Raising a lower bound with T1 and T2 operators, a few at a time: 7 electrons in 6 orbitals of the isocyanato radical with its N–C–O angle at 155°

The isocyanato radical (CNO, SMILES [N]=C=O), with its N–C–O angle set to 155°. It lies in the xy plane. Bond lengths in Å: N–C 1.20; C–O 1.16. We keep 7 electrons in 6 localized ROHF/cc-pVDZ orbitals of the doublet, and freeze the other 14. Filled in the mean field: 1 = sp(N), 2 = πz(C–O), 3 = π(N–C). Half filled: 4 = pz(N) − pz(O). Empty: 5 = π*(N–C–O), 6 = πz*(N–C–O).

Let a_p and b_p remove an up and a down electron from orbital p, and E_pq = a_p†a_q + b_p†b_q. Then H = Σ h_pq E_pq + ½ Σ (pq|rs) (E_pq E_rs − δ_qr E_ps) is defined by these rounded integrals, with h_pq = h_qp and (pq|rs) = (qp|rs) = (rs|pq). Any others are set to zero. That can drop small repulsion integrals, apart from their mean field, which we add to h. With that and the rounding, this H is only a model of the active space. Energies are in millihartree.
h11 = −3457, h22 = −2669, h33 = −3232, h44 = −3162, h55 = −2610, h66 = −2543, h13 = −13, h15 = −14, h24 = −275, h26 = 102, h35 = −255, h46 = −289
(11|11) = 766, (11|22) = 242, (11|33) = 526, (11|44) = 543, (11|55) = 421, (11|66) = 388, (22|22) = 588, (22|33) = 320, (22|44) = 346, (22|55) = 434, (22|66) = 482, (33|33) = 563, (33|44) = 501, (33|55) = 491, (33|66) = 436, (44|44) = 552, (44|55) = 446, (44|66) = 446, (55|55) = 546, (55|66) = 493, (66|66) = 528
(13|13) = 54, (14|14) = 65, (15|15) = 38, (16|16) = 33, (24|24) = 71, (25|25) = 10, (26|26) = 111, (34|34) = 23, (35|35) = 118, (36|36) = 12, (45|45) = 12, (46|46) = 108, (56|56) = 20
(11|15) = −22, (11|24) = 83, (11|26) = −11, (11|35) = 148, (11|46) = 162, (22|15) = 13, (22|24) = −88, (22|26) = 53, (22|35) = −69, (22|46) = −103, (33|15) = 10, (33|24) = 73, (33|26) = −47, (33|35) = 66, (33|46) = 74, (44|24) = 62, (44|26) = −9, (44|35) = 76, (44|46) = 97, (55|15) = 21, (55|24) = 23, (55|26) = −41, (55|35) = −23, (66|15) = 11, (66|24) = 9, (66|26) = −38, (66|35) = −35, (66|46) = −28
(12|14) = 11, (13|15) = 41, (13|35) = 10, (14|16) = 44, (24|26) = −65, (24|35) = 26, (24|46) = 54, (26|35) = 27, (34|45) = 10, (34|56) = 12, (35|46) = 84, (36|45) = 9

E₀ is the lowest energy of this finite-basis H for 7 electrons with total spin 1/2. ⟨H⟩ is linear in the moments γ_pq = ⟨E_pq⟩ and Γ(pq|rs) = ⟨E_pq E_rs⟩ − δ_qr γ_ps, the spin-free one- and two-electron reduced density matrices (RDMs). As H is real, we can take the state to be real, with γ_pq = γ_qp and Γ(pq|rs) = Γ(rs|pq) = Γ(qp|sr). Minimizing ⟨H⟩ over all values of the moments that meet a chosen set of necessary conditions is a semidefinite program, and gives a lower bound (the variational 2-RDM method, or bootstrap).

Our operators are the excitations E_pq, the triplet excitations M_pq = √6 b_p†a_q, the singlet pairs S_pq = b_q a_p + b_p a_q, the triplet pairs T_pq = √6 a_q a_p, the hole pairs S† and T†, and c_p = √2 a_p and c†. The square roots only clear fractions. Averaging a state over all directions of its spin leaves γ and Γ unchanged, so we always do so, for trial states too. Then γ and Γ determine the averages of our operators' products, through ⟨a_p†a_q⟩ = γ_pq/2, ⟨a_p†b_r†b_s a_q⟩ = [2Γ(pq|rs) + Γ(ps|rq)]/6 and ⟨a_p†a_r†a_s a_q⟩ = [Γ(pq|rs) − Γ(ps|rq)]/6, and the same with a and b exchanged.

The N-representability conditions that we impose are:
- Sum rules, two for the number of electrons and one for the total spin: Σ γ_pp = 7, Σ_r Γ(pq|rr) = 6γ_pq and Σ Γ(pq|qp) = −12.
- The square O†O has ⟨O†O⟩ ≥ 0 for every real combination O of the operators in a chosen basis, so that their moment matrix ⟨A†B⟩ is positive semidefinite. It has a block for each type of operator, and the constant 1 counts as type E. Complete blocks give the P (S, T), Q (S†, T†) and G (E, M) conditions.

For a cubic operator O, the three-body terms cancel in the anticommutator {O†, O} = O†O + OO†, which we take as its square. So ⟨{O†, O}⟩ ≥ 0 is one more condition on the same moments (Erdahl). Cubic operators in the basis get blocks of their own, with entries ⟨{A†, B}⟩. The blocks Ec and Ma hold the products E_pq c_r (spin 1/2) and M_pq a_r (spin 3/2), and if complete they give the T2 condition. Sc and Ta hold S_pq c_r (spin 1/2) and T_pq a_r (spin 3/2), and give T1. Not all are independent, as S_pq c_r + S_qr c_p + S_rp c_q = 0.

This H is small enough to diagonalize, so we do that first. To make a trial state, we take the main kets of the exact lowest state, and optimize and round their amplitudes. This trial state, which we don't normalize, gives an upper bound. In its kets, pq creates the singlet pair a_p†b_q† + a_q†b_p†, pp creates a_p†b_p†, and a lone p creates a_p†.
ψ = 500|11 22 33 4⟩ − 75|11 33 44 2⟩ + 55|11 33 46 2⟩ − 49|11 33 66 4⟩ − 47|11 22 55 4⟩ − 39|11 33 44 6⟩ − 27|11 22 35 6⟩ + 22|22 33 44 6⟩ + 19|11 35 44 2⟩ + 17|11 26 33 4⟩ − 14|11 22 33 6⟩ + 12|11 22 45 3⟩ − 12|22 33 66 4⟩ − 9|11 26 35 4⟩ − 9|22 33 55 4⟩ − 8|11 22 55 6⟩ + 7|11 35 44 6⟩ + 7|11 44 55 2⟩ + 6|11 22 56 3⟩ − 6|11 46 55 2⟩ + 6|11 55 66 4⟩ − 5|11 22 66 4⟩ − 5|11 35 66 2⟩ − 4|11 22 35 4⟩ + 4|33 44 66 2⟩ − 3|11 33 55 4⟩ + 3|11 44 55 6⟩ − 3|11 55 66 2⟩ + 3|22 35 44 6⟩ + 3|33 44 55 2⟩ − 2|11 34 56 2⟩ − 2|11 45 66 3⟩
Its energy is U ≈ −13149.382, and its correlation energy, counted from its first ket, is 53. The orbitals hold 1.99, 1.93, 1.97, 1.02, 0.03 and 0.05 electrons, each rounded separately. By the gap we mean U minus the lower bound, and by a gain or loss a rise or fall of the lower bound. We also use E₀ to judge our progress and decide when to stop.

We start with every linear and quadratic operator in the basis. The bound is then −13165.12.

At each step we look for single operators or small groups that would rule out the current minimizer, and shortlist them, mainly by cheap estimates that use ψ. We try each candidate by solving again, and keep the one that raises the bound most per operator. Those that we show or work through are picked afterwards: the winner, and a sample that favours large gains and violations. Choices are made before rounding, and ties or very near ties are broken arbitrarily. Gains, losses and computed bounds follow from the rounded gaps, so a very small gain or loss shows as zero. Moments, matrix entries, weights and other diagnostics are each rounded from unrounded values, so they can disagree in the last digits, or show as zero when small. Numbers are computed in floating point unless they are called proved. Proved bounds are rounded outwards, and the windows between them come from the printed numbers, as do percentages. By the minimizer we mean the optimal moments, taken near their analytic centre if they aren't unique.

The dual solution is a certificate: it writes ⟨H⟩ as the bound plus nonnegative terms, such as weighted squares. A term's slack is its value in ψ, so the slacks add up to the gap and show where the bound, or ψ, falls short. In a tight certificate, an operator's square can therefore have a large weight only if the operator nearly annihilates ψ. A certificate's split into squares isn't unique, so squares that we quote in different places can come from different splits. If a square averages to −v at the minimizer, forcing it up to zero should raise the bound by about kv²/2, where k is its stiffness. A new operator often gains more than that, since it allows other squares too. One extra solve gives the stiffness of every square: 1/k = gᵀ(∇²Φ)⁻¹g, where g is the gradient of that average with respect to the independent moments, and Φ = −μ Σ log det is the interior-point solver's barrier, summed over the blocks and scalar inequalities, at the central path's point with μ = gap/200.

Step 1. The gap is 15.74. We try 18 candidates, and show 9.
Terms with most slack, taking at most one from each block: the square of E22 − 0.98 E35 − 0.94 E46 − 2.45 + … with weight 124 has 3.6; the square of M66 − 0.67 M26 + 0.67 M22 − 0.63 M11 + … with weight 19 has 2.3.
(a) The minimizer has Γ(22|33) = 3.74 (3.80 in ψ) and γ44 = 1.06 (1.02 in ψ). For A = S23c6 and B = S25c4,
⟨{A†, A}⟩ = 4 − 2γ22 − 2γ33 − 2γ66 + 2Γ(22|33) + Γ(22|66) + 2Γ(23|32) + Γ(33|66) = 0.011
⟨{A†, B}⟩ = Γ(35|64) = 0.047, ⟨{B†, B}⟩ = 4 − 2γ22 − 2γ44 − 2γ55 + Γ(22|44) + 2Γ(22|55) + 2Γ(25|52) + Γ(44|55) = 0.032
So O = A − 0.8B has ⟨{O†, O}⟩ = −0.044, against 0.030 in ψ.
Adding S23c6 and S25c4 would give the enlarged matrix the lowest eigenvalue −0.027, whose eigenvector's square has stiffness 1100, which suggests a gain of 0.40. They gain 0.51, though neither helps alone.
(b) The minimizer has γ44 = 1.06 (1.02 in ψ). For A = T24a6,
⟨{A†, A}⟩ = 6 − 3γ22 − 3γ44 − 3γ66 + Γ(22|44) + Γ(22|66) − Γ(24|42) − Γ(26|62) + Γ(44|66) − Γ(46|64) = −0.045
So O = A has ⟨{O†, O}⟩ = −0.045, against 0.0078 in ψ.
Adding T24a6 would give eigenvalue −0.045 and stiffness 1100, so we expect 1.1. It gains 1.72.
(c) The minimizer has Γ(66|66) = 0.047 (0.020 in ψ) and Γ(46|64) = 0.015 (−0.003 in ψ; coefficient 108 in ⟨H⟩). For A = M64a6,
⟨{A†, A}⟩ = 3γ66 − Γ(44|66) − 2Γ(46|64) − 3Γ(66|66) = −0.048
So O = A has ⟨{O†, O}⟩ = −0.048, against 0.057 in ψ.
Adding M64a6 would give eigenvalue −0.048 and stiffness 620, so we expect 0.71. It gains 0.54.
Gains from other candidates: E45c5, E63c5 and E65c3 → 1.66; E63c5 → 0.42; E63c5 and E65c3 → 1.19; M63a5 → 0.06; S22c5, S23c6 and S25c4 → 0.79; S36c2 → 0.05.
We keep T24a6, which takes three electrons from πz(C–O), pz(N) − pz(O) and πz*(N–C–O).

Step 2. The gap is 14.02. We try 20 candidates, and show 7.
Slack in each block or other part of the certificate, leaving out any that rounds to zero: E 7.0, M 2.1, S 0.9, S† 3.1, T 0.2, T† 0.1, Ta 0.6.
(a) The minimizer has γ55 = 0.043 (0.032 in ψ) and Γ(22|55) = 0.024 (0.057 in ψ). For A = T23a5,
⟨{A†, A}⟩ = 6 − 3γ22 − 3γ33 − 3γ55 + Γ(22|33) + Γ(22|55) − Γ(23|32) − Γ(25|52) + Γ(33|55) − Γ(35|53) = −0.021
So O = A has ⟨{O†, O}⟩ = −0.021, against 0.0040 in ψ.
Adding T23a5 would give eigenvalue −0.023 and stiffness 940, so we expect 0.25. It gains 0.37.
(b) The minimizer has Γ(55|66) = 0.06 (0.01 in ψ) and Γ(56|65) = −0.026 (−0.003 in ψ; coefficient 20 in ⟨H⟩). For A = E63c5 and B = E65c3,
⟨{A†, A}⟩ = 2γ66 + Γ(33|55) + 2Γ(36|63) − Γ(55|66) = −0.03
⟨{A†, B}⟩ = −γ66 + Γ(35|53) − Γ(36|63) − Γ(56|65) = 0.039, ⟨{B†, B}⟩ = 2γ66 + Γ(33|55) − Γ(33|66) + 2Γ(56|65) = 0.01
So O = A − 0.6B has ⟨{O†, O}⟩ = −0.073, against 0.0066 in ψ.
Adding E63c5 and E65c3 would give eigenvalue −0.056 and stiffness 770, so we expect 1.2. They gain 0.90, and separately they gain 0.31 and 0.00.
(c) The minimizer has Γ(55|66) = 0.06 (0.01 in ψ). For A = E63c5,
⟨{A†, A}⟩ = 2γ66 + Γ(33|55) + 2Γ(36|63) − Γ(55|66) = −0.031
So O = A has ⟨{O†, O}⟩ = −0.031, against 0.011 in ψ.
Adding E63c5 would give eigenvalue −0.031 and stiffness 1000, so we expect 0.48. It gains 0.31.
Gains from other candidates: M53a5 → 0.06; M63a5 → 0.16; S22c5, S46c5 and S66c5 → 0.23; S25c3 → 0.03.
We keep E63c5 and E65c3. Since E65c3 takes an electron from the nearly empty π*(N–C–O), and its adjoint puts an electron into the nearly full π(N–C), both nearly annihilate ψ, and its square averages to only 0.020 there. The new certificate has E65c3 in the square of E63c5 − 0.95 E65c3, with weight 16.

Step 3. The gap is 13.12. We try 48 candidates, and show 11.
(a) The minimizer has Γ(56|65) = −0.025 (−0.003 in ψ; coefficient 20 in ⟨H⟩) and Γ(35|46) = −0.17 (−0.12 in ψ; coefficient 168 in ⟨H⟩). For A = E65c3 and B = E45c5,
⟨{A†, A}⟩ = 2γ66 + Γ(33|55) − Γ(33|66) + 2Γ(56|65) = 0.016
⟨{A†, B}⟩ = −Γ(35|46) − Γ(36|45) = 0.164, ⟨{B†, B}⟩ = γ44 − Γ(44|55) + Γ(55|55) = 1.01
So O = A − 0.2B has ⟨{O†, O}⟩ = −0.0092, against 0.028 in ψ.
Adding E45c5 would give eigenvalue −0.017 and stiffness 1700, so we expect 0.25. It gains 0.31.
(b) The minimizer has Γ(56|65) = −0.025 (−0.003 in ψ; coefficient 20 in ⟨H⟩) and Γ(55|66) = 0.05 (0.01 in ψ). For A = E63c5, B = E65c3 and C = E65c5,
⟨{A†, A}⟩ = 2γ66 + Γ(33|55) + 2Γ(36|63) − Γ(55|66) = 0.0149
⟨{A†, B}⟩ = −γ66 + Γ(35|53) − Γ(36|63) − Γ(56|65) = 0.0156, ⟨{B†, B}⟩ = 2γ66 + Γ(33|55) − Γ(33|66) + 2Γ(56|65) = 0.0165
⟨{A†, C}⟩ = Γ(35|55) + Γ(36|65) = 0.0067, ⟨{B†, C}⟩ = Γ(35|55) − Γ(35|66) − Γ(36|65) = −0.0037, ⟨{C†, C}⟩ = γ66 + Γ(55|55) − Γ(55|66) = 0.030
So O = A − 0.9B − 0.3C has ⟨{O†, O}⟩ = −0.0031, against 0.014 in ψ.
Adding E65c5 would give eigenvalue −0.0018 and stiffness 7100, so we expect 0.01. It gains 0.04.
Gains from other candidates: E52c5 and E55c2 → 0.07; E56c3 → 0.13; M45a6, M63a6 and M64a5 → 0.38; M54a5, M63a5 and M64a6 → 0.26; M63a5 and M64a6 → 0.21; S22c5, S46c5 and S66c5 → 0.08; T23a4, T23a6 and T24a5 → 0.25; T23a5 → 0.11; T34a5 → 0.03.
We keep E45c5, which takes two electrons from π*(N–C–O) and puts one into pz(N) − pz(O). The new certificate has E45c5 in the square of E65c3 − 0.91 E63c5 − 0.11 E45c5, with weight 19, and its cross terms with E45c5 supply 8.0 of the coefficient 18 of Γ(36|45) in ⟨H⟩.

Step 4. The gap is 12.81. We try 48 candidates, and show 6.
The off-diagonal moments that lower the minimizer's energy most, relative to ψ, are Γ(35|46) = −0.17 (−0.12 in ψ; coefficient 168 in ⟨H⟩), Γ(26|26) = −0.24 (−0.18 in ψ; coefficient 111 in ⟨H⟩) and Γ(24|33) = 0.270 (0.305 in ψ; coefficient 146 in ⟨H⟩).
Gains from some candidates: E52c5 → 0.08; E56c3 → 0.14; M45a6, M63a6 and M64a5 → 0.31; S22c5, S46c5 and S66c5 → 0.09; S44c5 and S46c3 → 0.07; T23a6 and T24a5 → 0.15.
A larger group can help where its members can't. So when progress is slow, we may also add many of a block's operators at once, and repeatedly drop those that the certificate needs least. Of the groups along the way that are small enough for one step (never over 14) and keep over 15% of the gain that the pruning starts with, we take the one that gains most per operator. Blocks that are hardly violated or lack fewer than four operators are left out. A dash means that the operators added gain too little to be worth pruning, or that pruning left no such group. In blocks Ec, Ma and Sc the pruning starts from only 64 of the missing operators.
block | lowest eigenvalue if complete | missing operators | gain from all | group left by pruning | its gain | per operator
Ec | −0.082 | 213 | 9.00 | – | – | –
Ma | −0.061 | 90 | 3.81 | M22a4, M24a6, M42a4, M42a6, M62a6, M63a5 | 0.89 | 0.15
Sc | −0.11 | 90 | 6.37 | S11c3, S22c3, S23c5, S25c3, S26c5, S44c3, S44c5, S46c3, S66c5 | 2.07 | 0.23
Ta | −0.020 | 19 | 0.51 | T23a6, T24a5 | 0.15 | 0.075
We keep S11c3, S22c3, S23c5, S25c3, S26c5, S44c3, S44c5, S46c3 and S66c5.

Step 5. The gap is 10.74. We try 48 candidates, and show 11.
Terms with most slack: the square of E35 − 0.63 E22 + 0.61 E46 + 1.53 + … with weight 231 has 2.2; the square of S46c3 − 0.62 S44c5 − 0.58 S26c5 + 0.25 S44c3 + … with weight 51 has 0.9.
(a) The minimizer has γ44 = 1.034 (1.024 in ψ) and Γ(22|66) = 0.020 (0.042 in ψ). For A = T24a6 and B = T23a5,
⟨{A†, A}⟩ = 6 − 3γ22 − 3γ44 − 3γ66 + Γ(22|44) + Γ(22|66) − Γ(24|42) − Γ(26|62) + Γ(44|66) − Γ(46|64) = 0
⟨{A†, B}⟩ = Γ(34|56) − Γ(36|54) = −0.0074, ⟨{B†, B}⟩ = 6 − 3γ22 − 3γ33 − 3γ55 + Γ(22|33) + Γ(22|55) − Γ(23|32) − Γ(25|52) + Γ(33|55) − Γ(35|53) = 0.011
So O = A + 0.5B has ⟨{O†, O}⟩ = −0.0047, against 0.0085 in ψ.
Adding T23a5 would give eigenvalue −0.0037 and stiffness 2700, so we expect 0.02. It gains 0.06.
(b) The minimizer has Γ(33|33) = 1.934 (1.956 in ψ) and γ55 = 0.045 (0.032 in ψ). For A = S33c5 and B = S66c5,
⟨{A†, A}⟩ = 8 − 8γ33 − 4γ55 + 4Γ(33|33) + 4Γ(33|55) = 0.0030
⟨{A†, B}⟩ = 4Γ(36|36) = −0.24, ⟨{B†, B}⟩ = 8 − 4γ55 − 8γ66 + 4Γ(55|66) + 4Γ(66|66) = 7.65
So O = A + 0.03B has ⟨{O†, O}⟩ = −0.0045, against 0.0060 in ψ.
Adding S33c5 would give eigenvalue −0.015 and stiffness 800, so we expect 0.09. It gains 0.15.
(c) The minimizer has Γ(22|66) = 0.020 (0.042 in ψ) and γ55 = 0.045 (0.032 in ψ). For A = S26c5, B = S46c3, C = S46c5 and D = S22c3,
⟨{A†, A}⟩ = 4 − 2γ22 − 2γ55 − 2γ66 + Γ(22|55) + 2Γ(22|66) + 2Γ(26|62) + Γ(55|66) = 0.0536
⟨{A†, B}⟩ = Γ(24|53) = 0.0163, ⟨{B†, B}⟩ = 4 − 2γ33 − 2γ44 − 2γ66 + Γ(33|44) + Γ(33|66) + 2Γ(44|66) + 2Γ(46|64) = 0.110
⟨{A†, C}⟩ = −2γ24 + Γ(24|55) + 2Γ(24|66) + 2Γ(26|64) = −0.2709, ⟨{B†, C}⟩ = −2γ35 + Γ(35|44) + Γ(35|66) = 0.043, ⟨{C†, C}⟩ = 4 − 2γ44 − 2γ55 − 2γ66 + Γ(44|55) + 2Γ(44|66) + 2Γ(46|64) + Γ(55|66) = 1.921
⟨{A†, D}⟩ = 2Γ(26|35) = −0.231, ⟨{B†, D}⟩ = 4Γ(24|26) = 0.318, ⟨{C†, D}⟩ = 0, ⟨{D†, D}⟩ = 8 − 8γ22 − 4γ33 + 4Γ(22|22) + 4Γ(22|33) = 7.53
So O = A − 0.3B + 0.15C + 0.04D has ⟨{O†, O}⟩ = −0.0023, against 0.019 in ψ.
Adding S46c5 would give eigenvalue −0.012 and stiffness 2700, so we expect 0.19. It gains 0.27.
Gains from other candidates: E56c3 → 0.12; S11c5 → 0.24; S22c5 → 0.03; S24c3 and S34c6 → 0.23; S34c5 → 0.18; S36c2 → 0.25; S56c2 → 0.10; T23a5 and T34a5 → 0.06.
We keep S46c5, which takes three electrons from pz(N) − pz(O), π*(N–C–O) and πz*(N–C–O). To see why S26c5 and S46c5 go together, note that (S26c5)†|11 33 44 2⟩ = (S46c5)†|11 22 33 4⟩. These kets have amplitudes −75 and 500 in ψ, so they cancel in the adjoint of S26c5 + 0.15 S46c5. Its square averages to 0.027 in ψ, against 0.072 for S26c5 alone. The new certificate has S46c5 in the square of S46c3 − 0.74 S26c5 − 0.58 S44c5 − 0.05 S46c5 + …, with weight 55, and its cross terms with S46c5 supply 7.5 of the coefficient 18 of Γ(24|66) in ⟨H⟩.

Step 6. The gap is 10.47. We try 50 candidates, and show 7.
Slack by part: E 3.7, M 1.4, S 0.4, S† 2.9, T† 0.2, Ec 0.2, Sc 1.1, Ta 0.6.
The minimizer has Γ(23|34) = −0.123 (−0.151 in ψ; coefficient 0 in ⟨H⟩) and Γ(45|54) = −0.032 (−0.012 in ψ; coefficient 12 in ⟨H⟩). For A = S45c3, B = S34c5 and C = S23c5,
⟨{A†, A}⟩ = 4 − 2γ33 − 2γ44 − 2γ55 + Γ(33|44) + Γ(33|55) + 2Γ(44|55) + 2Γ(45|54) = 0.003
⟨{A†, B}⟩ = −2 + γ33 + γ44 + γ55 − Γ(33|44) − Γ(34|43) + Γ(35|53) − Γ(44|55) − Γ(45|54) = 0.024, ⟨{B†, B}⟩ = 4 − 2γ33 − 2γ44 − 2γ55 + 2Γ(33|44) + Γ(33|55) + 2Γ(34|43) + Γ(44|55) = 0.014
⟨{A†, C}⟩ = γ24 − Γ(23|34) − Γ(24|33) − Γ(24|55) − Γ(25|54) = −0.013, ⟨{B†, C}⟩ = −2γ24 + 2Γ(23|34) + 2Γ(24|33) + Γ(24|55) = 0.019, ⟨{C†, C}⟩ = 4 − 2γ22 − 2γ33 − 2γ55 + 2Γ(22|33) + Γ(22|55) + 2Γ(23|32) + Γ(33|55) = 0.03
So O = A − 0.9B + 0.6C has ⟨{O†, O}⟩ = −0.054, against 0.013 in ψ.
Adding S34c5 and S45c3 would give eigenvalue −0.035 and stiffness 370, so we expect 0.23. They gain 0.36, and separately they gain 0.16 and 0.10.
Other candidates:
add | lowest eigenvector of the enlarged matrix | eigenvalue −v | eigenvector's square in ψ | k | kv²/2 | gain
E23c5, E25c3, E43c5, E45c3 | 0.6 E45c3 − 0.5 E43c5 − 0.4 E25c3 + 0.4 E23c5 + … | −0.032 | 0.0040 | 220 | 0.11 | 0.26
S22c5, S24c3, S33c5, S34c6 | 0.5 S33c5 − 0.5 S46c3 + 0.4 S44c5 − 0.4 S22c5 + … | −0.038 | 0.018 | 520 | 0.38 | 0.81
S22c5, S24c3, S34c6, S45c2, S56c2 | 0.4 S22c5 − 0.4 S34c6 + 0.4 S46c3 − 0.4 S56c2 + … | −0.043 | 0.025 | 710 | 0.66 | 1.17
S33c5 | 0.8 S33c5 − 0.5 S46c3 + 0.2 S44c5 − 0.2 S44c3 + … | −0.020 | 0.0080 | 700 | 0.14 | 0.22
S34c2 | S26c5 − 0.2 S46c3 − 0.1 S44c5 − 0.04 S34c2 + … | −0.0016 | 0.014 | 8700 | 0.01 | 0.03
T23a5 | 0.9 T24a6 + 0.5 T23a5 | −0.0035 | 0.0067 | 2200 | 0.01 | 0.04
We keep S22c5, S24c3, S34c6, S45c2 and S56c2.

Step 7. The gap is 9.30. We try 31 candidates, and show 8.
(a) The minimizer has Γ(33|66) = 0.087 (0.098 in ψ) and Γ(22|66) = 0.021 (0.042 in ψ). For A = S36c2, B = S45c2, C = S34c6 and D = S66c5,
⟨{A†, A}⟩ = 4 − 2γ22 − 2γ33 − 2γ66 + Γ(22|33) + Γ(22|66) + 2Γ(33|66) + 2Γ(36|63) = 0.0176
⟨{A†, B}⟩ = 2Γ(34|65) + 2Γ(35|64) = 0.0322, ⟨{B†, B}⟩ = 4 − 2γ22 − 2γ44 − 2γ55 + Γ(22|44) + Γ(22|55) + 2Γ(44|55) + 2Γ(45|54) = 0.0606
⟨{A†, C}⟩ = γ24 − Γ(23|34) − Γ(24|33) + Γ(26|64) = −0.0046, ⟨{B†, C}⟩ = Γ(26|53) = 0.017, ⟨{C†, C}⟩ = 4 − 2γ33 − 2γ44 − 2γ66 + 2Γ(33|44) + Γ(33|66) + 2Γ(34|43) + Γ(44|66) = 0.070
⟨{A†, D}⟩ = 2Γ(25|36) = 0.114, ⟨{B†, D}⟩ = −2Γ(26|46) = 0.05, ⟨{C†, D}⟩ = −2Γ(35|46) − 2Γ(36|45) = 0.24, ⟨{D†, D}⟩ = 8 − 4γ55 − 8γ66 + 4Γ(55|66) + 4Γ(66|66) = 7.63
So O = A − 0.6B + 0.2C − 0.02D has ⟨{O†, O}⟩ = −0.0046, against 0.021 in ψ.
Adding S36c2 would give eigenvalue −0.012 and stiffness 1700, so we expect 0.12. It gains 0.28.
(b) The minimizer has γ44 = 1.034 (1.024 in ψ) and γ55 = 0.043 (0.032 in ψ). For A = S24c5, B = S44c5 and C = S46c5,
⟨{A†, A}⟩ = 4 − 2γ22 − 2γ44 − 2γ55 + 2Γ(22|44) + Γ(22|55) + 2Γ(24|42) + Γ(44|55) = 0.0639
⟨{A†, B}⟩ = −4γ24 + 4Γ(24|44) + 2Γ(24|55) = 0.0255, ⟨{B†, B}⟩ = 8 − 8γ44 − 4γ55 + 4Γ(44|44) + 4Γ(44|55) = 0.0574
⟨{A†, C}⟩ = −2γ26 + 2Γ(24|46) + 2Γ(26|44) + Γ(26|55) = −0.257, ⟨{B†, C}⟩ = −4γ46 + 4Γ(44|46) + 2Γ(46|55) = 0.114, ⟨{C†, C}⟩ = 4 − 2γ44 − 2γ55 − 2γ66 + Γ(44|55) + 2Γ(44|66) + 2Γ(46|64) + Γ(55|66) = 1.93
So O = A − 0.8B + 0.18C has ⟨{O†, O}⟩ = −0.0030, against 0.039 in ψ.
Adding S24c5 would give eigenvalue −0.016 and stiffness 590, so we expect 0.08. It gains 0.15.
Gains from other candidates: E56c3 → 0.10; S11c5, S33c5 and S36c2 → 0.73; S26c3 → 0.13; S33c5 → 0.12; S55c3 → 0.11; S66c3 → 0.15.
We keep S36c2, which takes three electrons from πz(C–O), π(N–C) and πz*(N–C–O). Since S36c2 takes an electron from the nearly empty πz*(N–C–O), and its adjoint puts an electron into the nearly full π(N–C), both nearly annihilate ψ, and its square averages to only 0.033 there. The new certificate has S36c2 in the square of S46c3 − 0.82 S26c5 − 0.74 S44c5 − 0.39 S36c2 + 0.21 S22c5 + …, with weight 36, and its cross terms with S36c2 supply 12 of the coefficient 54 of Γ(26|53) in ⟨H⟩.

Step 8. The gap is 9.02. We try 48 candidates, and show 9.
(a) The minimizer has Γ(33|33) = 1.941 (1.956 in ψ) and γ55 = 0.043 (0.032 in ψ). For A = S33c5, B = S11c5 and C = S22c5,
⟨{A†, A}⟩ = 8 − 8γ33 − 4γ55 + 4Γ(33|33) + 4Γ(33|55) = 0.005
⟨{A†, B}⟩ = 4Γ(13|13) = 0.035, ⟨{B†, B}⟩ = 8 − 8γ11 − 4γ55 + 4Γ(11|11) + 4Γ(11|55) = 0.19
⟨{A†, C}⟩ = 4Γ(23|23) = 0.045, ⟨{B†, C}⟩ = 4Γ(12|12) = 0.00, ⟨{C†, C}⟩ = 8 − 8γ22 − 4γ55 + 4Γ(22|22) + 4Γ(22|55) = 0.23
So O = A − 0.2B − 0.2C has ⟨{O†, O}⟩ = −0.010, against 0.0072 in ψ.
Adding S11c5 and S33c5 would give eigenvalue −0.026 and stiffness 700, so we expect 0.24. They gain 0.45, and separately they gain 0.17 and 0.14.
(b) The minimizer has γ55 = 0.043 (0.032 in ψ). For A = S55c3 and B = S11c3,
⟨{A†, A}⟩ = 8 − 4γ33 − 8γ55 + 4Γ(33|55) + 4Γ(55|55) = 0.004
⟨{A†, B}⟩ = 4Γ(15|15) = −0.31, ⟨{B†, B}⟩ = 8 − 8γ11 − 4γ33 + 4Γ(11|11) + 4Γ(11|33) = 7.80
So O = A + 0.04B has ⟨{O†, O}⟩ = −0.0083, against 0.0051 in ψ.
Adding S55c3 would give eigenvalue −0.018 and stiffness 240, so we expect 0.04. It gains 0.11.
Gains from other candidates: E56c3 → 0.12; S11c5 → 0.17; S24c5 → 0.10; S26c3 → 0.12; S33c5 → 0.14; S56c4 → 0.03; T35a6 → 0.04.
We keep S11c5 and S33c5.

Step 9. The gap is 8.57. We try 48 candidates, and show 6.
Off the diagonal, the energy is lowered most by Γ(35|46) = −0.147 (−0.121 in ψ; coefficient 168 in ⟨H⟩), Γ(26|26) = −0.22 (−0.18 in ψ; coefficient 111 in ⟨H⟩) and Γ(11|35) = −0.084 (−0.077 in ψ; coefficient 296 in ⟨H⟩).
add | eigenvector | −v | in ψ | k | kv²/2 | gain
E56c3 | 0.7 E65c3 − 0.7 E63c5 − 0.2 E56c3 − 0.06 E45c5 | −0.0037 | 0.0074 | 6700 | 0.05 | 0.09
M42a6, M44a6, M64a6 | 0.8 M64a6 + 0.6 M42a6 + 0.1 M44a6 | −0.0084 | 0.044 | 690 | 0.02 | 0.04
S22c6, S66c2 | 0.6 S23c5 + 0.6 S22c6 − 0.5 S25c3 − 0.3 S66c2 | −0.0030 | 0.014 | 1100 | <0.01 | 0.02
S24c5 | 0.7 S24c5 − 0.5 S44c5 − 0.3 S22c5 + 0.2 S46c5 + … | −0.020 | 0.021 | 570 | 0.11 | 0.19
S55c3 | 0.9 S55c3 + 0.4 S33c5 − 0.3 S26c5 − 0.1 S36c2 + … | −0.014 | 0.0051 | 260 | 0.03 | 0.10
T23a5, T34a5 | 0.9 T24a6 + 0.4 T34a5 − 0.2 T23a5 | −0.0022 | 0.0066 | 3000 | 0.01 | 0.03
We keep S24c5, which takes three electrons from πz(C–O), pz(N) − pz(O) and π*(N–C–O).

Step 10. The gap is 8.38. We try 32 candidates, and show 8.
add | eigenvector | −v | in ψ | k | kv²/2 | gain
E36c5 | 0.8 E63c5 − 0.6 E65c3 + 0.05 E45c5 + 0.03 E36c5 | −0.0028 | 0.0062 | 7100 | 0.03 | 0.06
E56c3 | 0.7 E63c5 − 0.7 E65c3 + 0.1 E56c3 + 0.05 E45c5 | −0.0025 | 0.0062 | 8000 | 0.03 | 0.05
S12c6 | 0.6 S24c5 − 0.5 S44c5 + 0.4 S26c5 − 0.3 S12c6 + … | −0.0010 | 0.019 | 3200 | <0.01 | 0.00
S22c4, S24c6, S66c4 | S24c6 + 0.1 S25c3 − 0.06 S23c5 + 0.05 S22c4 + … | −0.012 | 0.0069 | 2400 | 0.17 | 0.22
S23c6 | 0.6 S23c6 − 0.4 S44c5 + 0.4 S24c5 + 0.3 S33c5 + … | −0.0074 | 0.0081 | 3300 | 0.09 | 0.28
S26c3 | 0.6 S26c3 + 0.4 S44c5 − 0.4 S24c5 − 0.3 S33c5 + … | −0.0074 | 0.0073 | 3700 | 0.10 | 0.28
S55c3 | 0.9 S55c3 + 0.4 S33c5 − 0.2 S26c5 − 0.1 S24c5 + … | −0.015 | 0.0051 | 270 | 0.03 | 0.10
T34a5 | 0.9 T24a6 + 0.4 T34a5 | −0.0012 | 0.0067 | 4900 | <0.01 | 0.01
We keep S23c6, which takes three electrons from πz(C–O), π(N–C) and πz*(N–C–O). The new certificate has S23c6 in the square of S23c6 + 0.77 S24c5 − 0.69 S44c5 + 0.61 S36c2 + …, with weight 25, and its cross terms with S23c6 supply 30 of the coefficient 111 of Γ(26|62) in ⟨H⟩.

Step 11. The gap is 8.10. We try 48 candidates, and show 9.
add | eigenvector | −v | in ψ | k | kv²/2 | gain
E45c3 | 0.7 E63c5 − 0.6 E65c3 + 0.3 E45c3 + … | −0.00062 | 0.0040 | 4000 | <0.01 | 0.00
E56c3 | 0.7 E63c5 − 0.7 E65c3 + 0.1 E56c3 + 0.05 E45c5 | −0.0022 | 0.0061 | 9600 | 0.02 | 0.06
S13c5 | 0.9 S33c5 − 0.3 S13c5 − 0.2 S11c5 + 0.2 S36c2 + … | −0.0010 | 0.0060 | 3100 | <0.01 | 0.01
S22c4, S24c6, S66c4 | S24c6 + 0.1 S25c3 − 0.08 S23c5 + 0.05 S22c4 + … | −0.010 | 0.0068 | 2300 | 0.12 | 0.15
S24c6, S66c4 | 0.7 S24c6 + 0.6 S25c3 − 0.5 S23c5 − 0.04 S66c4 | −0.00091 | 0.012 | 3000 | <0.01 | 0.00
S55c3 | 0.9 S55c3 + 0.2 S33c5 − 0.2 S24c5 + 0.2 S44c5 + … | −0.013 | 0.0050 | 260 | 0.02 | 0.07
S56c4 | 0.6 S56c2 + 0.5 S26c5 + 0.3 S23c6 + 0.08 S56c4 + … | −0.0026 | 0.013 | 8000 | 0.03 | 0.08
S66c3 | 0.5 S44c3 − 0.4 S26c5 + 0.4 S24c5 + 0.2 S66c3 + … | −0.0059 | 0.027 | 2500 | 0.04 | 0.18
T23a5 | T24a6 − 0.2 T23a5 | −0.00046 | 0.0078 | 23000 | <0.01 | 0.01
We keep S66c3, which takes three electrons from π(N–C) and πz*(N–C–O).

At steps 2, 3 and 5 we also tried adding many operators at once and pruning them, but got no better small group. With 25 operators added, the bound is −13157.30 and the gap is 7.92. We stop here, after trying two more steps and undoing them, because they gain little per operator. The first one's best candidate, S55c3, would gain only 0.09. Adding many operators at once and pruning them gives no better small group.

To judge what completing one block would gain, we can add up kv²/2 over the negative eigenvectors that it would have at the last minimizer:
block | lowest eigenvalue | Σ kv²/2 | gain
Ec | −0.046 | 6.1 | 4.53
Ma | −0.019 | 0.57 | 0.83
Sc | −0.028 | 1.2 | 1.48
Ta | −0.0011 | <0.01 | 0.01
Completing every cubic block would leave a gap of 3.23.

To see which of the first 10 choices still matter, we take each out of the final basis in turn:
operators | gain when added | loss if removed now
T24a6 | 1.72 | 0.53
E63c5, E65c3 | 0.90 | 0.33
E45c5 | 0.31 | 0.07
S11c3, S22c3, S23c5, S25c3, S26c5, S44c3, S44c5, S46c3, S66c5 | 2.07 | 3.49
S46c5 | 0.27 | 0.16
S22c5, S24c3, S34c6, S45c2, S56c2 | 1.17 | 1.41
S36c2 | 0.28 | 0.18
S11c5, S33c5 | 0.45 | 0.52
S24c5 | 0.19 | 0.47
S23c6 | 0.28 | 0.27

A cheaper search takes the candidate with the highest score per operator at each step, without trying the others. Let −v be the lowest eigenvalue that the candidate's block would have at the minimizer, and s the average in ψ of that eigenvector's square. To offset the factors √6, we divide the violations in blocks Ma and Ta by 1.5 before comparing them. From the same start, each score picks up to 13 operators, and stops sooner if it finds no candidate that fits. These are its picks, and the gap after each:
By the violation v: M64a6 → 15.20; E63c5 → 14.63; E65c3 → 13.90; E45c5 → 13.47; T24a6 → 12.81; S22c5, S46c5 and S66c5 → 12.72; S26c3 → 12.38; S33c5 → 12.21; S26c5 → 11.74; S44c5 and S46c3 → 11.41.
By the relative violation v/(v + s): T24a6 → 14.02; T23a5 → 13.65; M11a5 → 13.65; M33a5 → 13.65; M13a5 → 13.63; T34a5 → 13.50; M11a4 → 13.50; M11a2 → 13.49; M11a6 → 13.49; M12a3 → 13.49; S33c5 → 13.46; M33a6 → 13.46; M31a4 → 13.46.
By their product v²/(v + s): T24a6 → 14.02; E63c5 and E65c3 → 13.12; E45c5 → 12.81; S22c5, S46c3, S46c5 and S66c5 → 12.62; S44c5 → 12.12; S33c5 → 11.95; S44c3 → 11.63; S26c3 → 11.37; S11c5 → 11.03.
By the estimate kv²/2, capped at gap × v/(v + s): T24a6 → 14.02; E63c5 and E65c3 → 13.12; E45c5 → 12.81; S22c6, S24c6, S26c4 and S44c6 → 12.28; E56c3 → 12.11; S11c6 → 12.00; M22a4, M22a6 and M24a6 → 11.69.
The search above, which also added many operators at once and pruned them, left 10.74 after 13 operators.

The sum-of-squares certificate for the conditions that we chose, rounded to rational numbers and verified in exact arithmetic, proves E₀ ≥ −13157.30. These are some of its main squares:
weight | operator | slack
236 | E35 − 0.62 E22 + 0.61 E46 + 1.81 + … | 1.5
104 | S22† − 0.54 S24† + 0.33 S26† + 0.27 S44† + … | 0.2
73 | S26c5 − 0.37 S46c3 − 0.26 S44c3 − 0.21 S24c5 + … | 0.7
27 | S23c6 + 0.88 S24c5 + 0.67 S36c2 − 0.6 S44c5 + … | 0.3
21 | S46c3 − 0.61 S44c5 − 0.5 S56c2 + 0.47 S22c5 + … | 0.8
10 | S33c5 − 0.4 S44c3 − 0.28 S11c5 − 0.2 S56c2 + … | 0.2

With the trial state, we have proved −13157.30 ≤ E₀ ≤ −13149.38, a window of 7.92, or 15% of ψ's correlation energy. Our earlier diagonalization gave E₀ ≈ −13149.65, so the lower bound is off by 7.65 and the upper by 0.27.